Quantum bond vibrations in a C₃₀H₁₈ skeleton with seven six-membered rings

In a Su–Schrieffer–Heeger model without Coulomb terms, 30 π electrons in all, each of spin ½, move on 30 carbon atoms, bonded along 1–2–3–4–5–6–7–8–9–10–11–12–13–14–15–16–17–18–1, 4–17, 6–15, 7–26–25–24–23–8, 9–14, 12–22–21–20–19–13, 23–30–29–28–27–24. The one-electron matrix h has −t on each of the 36 bonds, and each t is the coordinate of its own untruncated oscillator, with the potential (t − 1)²/κ and the quantum ω. In units of an unstrained bond's hopping, κ = 0.6 and ω = 0.1. Enclose the ground energy E, counted from the free oscillators' zero-point energy.

Bounds are rounded outwards (lower ones down, upper ones up), and both terms of a bond's energy are rounded so as to lower it. The tables' gaps come from the printed numbers.

At t = 1, det(x + h) = (x − 1)(x + 1)(x²⁸ − 35x²⁶ + 541x²⁴ − 4884x²² + 28700x²⁰ − 115817x¹⁸ + 329941x¹⁶ − 671458x¹⁴ + 976080x¹² − 1002214x¹⁰ + 709698x⁸ − 332675x⁶ + 96366x⁴ − 15200x² + 961). The occupied Hückel levels are −2.617, −2.297, −2.275, −1.948, −1.684, −1.611, −1.382, −1.362, −1.240, −1.143, −1.000, −0.910, −0.690, −0.623, −0.411, which before rounding give −42.387. A Lewis structure that doubles 1–18, 2–3, 4–17, 5–6, 7–8, 9–14, 10–11, 12–22, 13–19, 15–16, 20–21, 23–30, 24–27, 25–26, 28–29, at t = 1.6, gives E ≤ −15·2.6 = −39.

At any geometry the electrons' energy is at least −tr|X|, with X = h − μ, and tr|X| ≤ tr(A + XA⁻¹X)/2 for every matrix A > 0. That is quadratic in the t's, so H lies above a set of softened harmonic oscillators. For μ = 0 and a diagonal A, each atom adds −A/2. A bond gains −ct², with c the mean of 1/A on its two atoms, and its ground energy is −c/(1 − κc) + (ω/2)(√(1 − κc) − 1).
A = 2.2, as in McClelland's bound, gives E ≥ −30·1.1 − 36(0.625 + 0.0074) = −55.7664. Better, take A = 2 on the 18 atoms with two bonds and 2.4 on the twelve atoms with three bonds:
eleven bonds of type 2–2: c = 1/2, 1 − κc = 7/10, energy −0.7143 − 0.0082
14 bonds of type 2–3: c = 11/24, 1 − κc = 29/40, energy −0.6322 − 0.0075
eleven bonds of type 3–3: c = 5/12, 1 − κc = 3/4, energy −0.5556 − 0.0067
So E ≥ −(18·2 + 12·2.4)/2 − 11·0.7225 − 14·0.6397 − 11·0.5623 = −55.4886.

From above, relaxing the bonds to t = 1 + κp, with p the bond order, moves the levels to −3.47, −3.09, −3.07, −2.64, −2.30, −2.21, −1.90, −1.86, −1.69, −1.52, −1.35, −1.25, −1.00, −0.90, −0.62, at an elastic cost of 7.702. From the unrounded levels, that determinant gives E ≤ −50.063, and mixing in states with one phonon and one electron–hole pair gives E ≤ −50.163 (80 ms). The unrounded levels' HOMO–LUMO gap goes from 0.822 to 1.243. The tables give upper minus lower bound relative to the upper bound's gain over Hückel, here 7.776. The choice A = |X|, with μ at the Fermi level, makes the inequality exact at one geometry. At the relaxed one its diagonal is 1.85, 1.85, 1.79, 2.14, 1.72, 2.10, 2.08, 2.04, 2.09, 1.81, 1.79, 2.14, 2.11, 2.03, 2.11, 1.71, 2.14, 1.79, 1.80, 1.85, 1.85, 1.80, 2.11, 2.14, 1.79, 1.82, 1.80, 1.86, 1.85, 1.80. The first two rows are worked above, and each later bound is a separate certificate with a full matrix A.
A | E ≥ | gap
a number | −55.7664 | 72%
by number of bonds | −55.4886 | 68%
|X| with every t ≈ 1.35 | −50.566 | 5.2%
|X| at the relaxed geometry | −50.456 | 3.8%
optimized (20 ms) | −50.452 | 3.7%

At the relaxed geometry the comparison potential touches the true one and is convex, so for classical nuclei that geometry is the global minimum (to 10⁻⁶ in energy). The optimized A leaves frequencies of 0.70 to 0.87 times ω. Against the determinant it loses 0.389, 0.94% of that in the potential's minimum and 99.06% in zero-point energy, while the phonon admixture gains 0.100. Uncertified:
bonds | Hückel p | relaxed t | mean t in the lower bound
1–2 | 0.59 | 1.34 | 1.34
1–18, 2–3 | 0.73 | 1.45 | 1.45
3–4 | 0.55 | 1.31 | 1.31
4–5, 16–17 | 0.58 | 1.35 | 1.35
4–17 | 0.50 | 1.31 | 1.30
5–6 | 0.65 | 1.40 | 1.40
6–7 | 0.44 | 1.25 | 1.25
6–15 | 0.50 | 1.30 | 1.30
7–8 | 0.60 | 1.38 | 1.37
7–26 | 0.55 | 1.32 | 1.32
8–9 | 0.45 | 1.26 | 1.26
8–23, 13–14 | 0.50 | 1.29 | 1.29
9–10, 17–18 | 0.54 | 1.31 | 1.31
9–14 | 0.59 | 1.38 | 1.37
10–11 | 0.75 | 1.46 | 1.46
11–12 | 0.53 | 1.31 | 1.30
12–13, 23–24 | 0.53 | 1.33 | 1.33
12–22 | 0.57 | 1.33 | 1.33
13–19, 23–30 | 0.57 | 1.34 | 1.34
14–15 | 0.45 | 1.25 | 1.26
15–16 | 0.64 | 1.40 | 1.39
19–20, 29–30 | 0.71 | 1.44 | 1.43
20–21, 28–29 | 0.61 | 1.35 | 1.35
21–22, 27–28 | 0.72 | 1.44 | 1.44
24–25 | 0.53 | 1.31 | 1.31
24–27 | 0.56 | 1.33 | 1.33
25–26 | 0.74 | 1.46 | 1.45

one change | range of relaxed t | E ≥, relaxed A | E ≥, optimized A | E ≤ | gap
ω = 0.03 | as above | −50.182 | −50.181 | −50.094 | 1.1%
ω = 0.3 | as above | −51.241 | −51.209 | −50.331 | 11%
ω = 0.5 | as above | −52.026 | −51.943 | −50.472 | 18%
ω = 1 | as above | −53.988 | −53.692 | −50.749 | 35%
κ = 0.1 | 1.04 to 1.08 | −43.741 | −43.741 | −43.684 | 4.4%
κ = 0.2 | 1.09 to 1.15 | −45.090 | −45.089 | −44.981 | 4.2%
κ = 0.3 | 1.13 to 1.23 | −46.435 | −46.434 | −46.276 | 4.1%
κ = 1.2 | 1.46 to 1.95 | −58.464 | −58.455 | −57.949 | 3.3%
κ = 1.5 | 1.55 to 2.21 | −62.466 | −62.454 | −61.857 | 3.1%